¹²⁷Sn in the d5/2–g7/2–s1/2–d3/2–h11/2 shell model with pairing and quadrupole forces

¹²⁷Sn is modelled as 27 neutrons outside an inert ¹⁰⁰Sn core, in the finite basis of the orbits 1d5/2, 0g7/2, 2s1/2, 1d3/2 and 0h11/2 at ε = 0, 0.2, 2.4, 2.6 and 3 MeV. They interact only through pairing of time-reversed states, with G = 0.2 MeV (so that a J = 0 pair in one orbit gains (j + ½)G), and the force −0.02 MeV·(r₁r₂/b²)² P₂(cos θ₁₂) between distinct nucleons, for oscillator orbitals of length b. Bound the ground-state energy E, the lowest of 14,677 levels.

Bounds are rounded outwards (lower ones down, upper ones up). Gaps come from the printed numbers, and each set of other percentages is rounded to sum to 100%, counting any unlisted rest.

Some diagonal elements of the interaction V, in MeV:
s1/2–s1/2, J = 0: −0.20
s1/2–d3/2, J = 1, 2: 0.11, 0.02
s1/2–h11/2, J = 5, 6: 0, 0
d3/2–d3/2, J = 0, 2: −0.52, 0.07
d3/2–h11/2, J = 4…7: −0.09, 0.05, 0.09, −0.06
h11/2–h11/2, J = 0, 2, 4, 6, 8, 10: −1.41, −0.16, −0.06, 0.05, 0.11, 0.01
Between J = 0 pairs in d5/2, g7/2, s1/2, d3/2, h11/2, V ≈ [−0.74, −0.70, −0.54, −0.53, −0.85; −0.70, −0.94, −0.40, −0.70, −0.98; −0.54, −0.40, −0.20, −0.44, −0.49; −0.53, −0.70, −0.44, −0.52, −0.69; −0.85, −0.98, −0.49, −0.69, −1.41].

Average over all determinants of (d5/2)⁶ (g7/2)⁸ (s1/2)² (d3/2)⁴ (h11/2)⁷. Pair counts times means of the unrounded V are 15·(−0.0123) for d5/2–d5/2, 48·0.0017 for d5/2–g7/2, 12·0.0560 for d5/2–s1/2, 24·0.0086 for d5/2–d3/2, 28·(−0.0080) for g7/2–g7/2, 32·0.0231 for g7/2–d3/2, 1·(−0.2000) for s1/2–s1/2, 8·0.0560 for s1/2–d3/2, 6·(−0.0263) for d3/2–d3/2 and 21·0.0006 for h11/2–h11/2, with a mean of 0 for the other 156 pairs. With Σε = 37.8, this centroid gives E ≤ 39.20.

H is the sum over 351 pairs of V + (ε₁ + ε₂)/26, whose lowest eigenvalues are at least −3.369 (J = 0⁺), −0.217 (J = 2⁺), −0.178 (J = 0⁺), −0.160 (J = 1⁺), −0.145 (J = 4⁺), −0.136 (J = 2⁺), −0.078 (J = 0⁺) and −0.068 (J = 2⁺). So E ≥ 351·(−3.369) ≥ −1182.52. By Sasaki's bound one pair state holds at most (27 − 1)/2 = 13 pairs, so filling the multiplets gives E ≥ 13·(−3.369) + 65·(−0.217) + 13·(−0.178) + 39·(−0.160) + 117·(−0.145) + 65·(−0.136) + 13·(−0.078) + 26·(−0.068) ≥ −95.05.

Minimizing ⟨H⟩ over two-body density matrices that obey necessary conditions gives a lower bound. Coupled to good angular momentum, the matrix has 160 entries. D, Q and G require ⟨O†O⟩ ≥ 0 for O = aa, a†a† and a†a, and T1 and T2 require ⟨O†O + OO†⟩ ≥ 0 for a†a†a† and a†a†a, in blocks labelled by the rank and parity of O. Where a row's optimum clearly violates a block not yet imposed, one is named.
conditions | blocks, largest size | E ≥ | gap | violated eigenvalue | time
D | 17, 9 | −1182.46 | 33648% | G(1⁺): −24 | 60 ms
DQ | 34, 9 | 9.29 | 726% | G(1⁺): −0.65 | 90 ms
DG | 37, 14 | 32.14 | 95% | Q(2⁺): −0.32 | 0.2 s
DQG | 54, 14 | 34.03 | 43% | T2(7/2⁻): −0.043 | 0.2 s
+T1 | 81, 37 | 34.03 | 43% | T2(7/2⁻): −0.043 | 2 s
+T2 | 112, 118 | 34.23 | 37% | – | 20 s
From above, Hartree–Fock (0.6 s) gives 38.51 and diagonalization in the better parity sector (7,226 states, 3 s) gives 35.58. So 34.23 ≤ E ≤ 35.58 MeV, with the lower bound from the +T2 row, whose own certificate isn't printed. Gaps to that upper bound are shares of 3.62 MeV, the trial state's gain below the centroid.

In the trial state, the DQG certificate's squares make up its gap of 1.55 MeV (G 86%, Q 14%). Of its 20 G blocks, these matter most. Listed, from unrounded values, are the lowest eigenvalue at the DQ optimum, the MeV lost if the block is dropped, its squares' value in the trial state, and the main transitions in its leading square.
block | eigenvalue | loss | value | transitions
(1⁺) | −0.65 | 0.23 | 0.25 | 40% g7/2→g7/2, 38% d5/2→d5/2, 15% h11/2→h11/2
(3⁺) | −0.65 | 0.072 | 0.26 | 17% g7/2→g7/2, 17% g7/2→d5/2, 17% d5/2→g7/2
(4⁻) | −0.62 | 0.025 | 0.16 | 36% h11/2→d3/2, 30% d3/2→h11/2, 26% h11/2→d5/2
(5⁻) | −0.62 | 0.023 | 0.17 | 26% h11/2→s1/2, 20% s1/2→h11/2, 19% h11/2→d3/2
(2⁺) | −0.65 | 0.0062 | 0.004 | 27% g7/2→d5/2, 26% d5/2→g7/2, 14% d3/2→g7/2
(5⁺) | −0.60 | 0.0055 | 0.19 | 52% g7/2→g7/2, 25% d3/2→g7/2, 8% d5/2→g7/2

The orbits' occupations (uncertified), and the number of pairs in the fullest J = 0 state, with I the total spin:
optimum | d5/2 | g7/2 | s1/2 | d3/2 | h11/2 | pairs | ⟨I²⟩
DQ | 5.44 | 7.26 | 1.57 | 3.13 | 9.61 | 10.65 | −317.4
DQG | 5.85 | 7.80 | 1.54 | 2.99 | 8.83 | 2.56 | 0.0
+T1 | 5.85 | 7.80 | 1.54 | 2.99 | 8.83 | 2.56 | 0.0
+T2 | 5.86 | 7.81 | 1.53 | 3.03 | 8.78 | 2.62 | 0.1
Hartree–Fock | 6.00 | 8.00 | 2.00 | 3.01 | 8.00 | 1.00 | 23.8
diagonalization | 5.89 | 7.85 | 1.61 | 3.10 | 8.55 | 2.12 | 35.8
The +T2 optimum is still no state, as an odd number of nucleons has ⟨I²⟩ ≥ 3/4.

With ⟨H⟩ ≤ 35.59 (just above the upper bound) added, the last rung proves that the lowest state has, on average, 5.08 to 6.00 nucleons in d5/2, 6.93 to 8.00 in g7/2, 0.21 to 2.00 in s1/2, 1.22 to 4.00 in d3/2 and 7.18 to 10.64 in h11/2.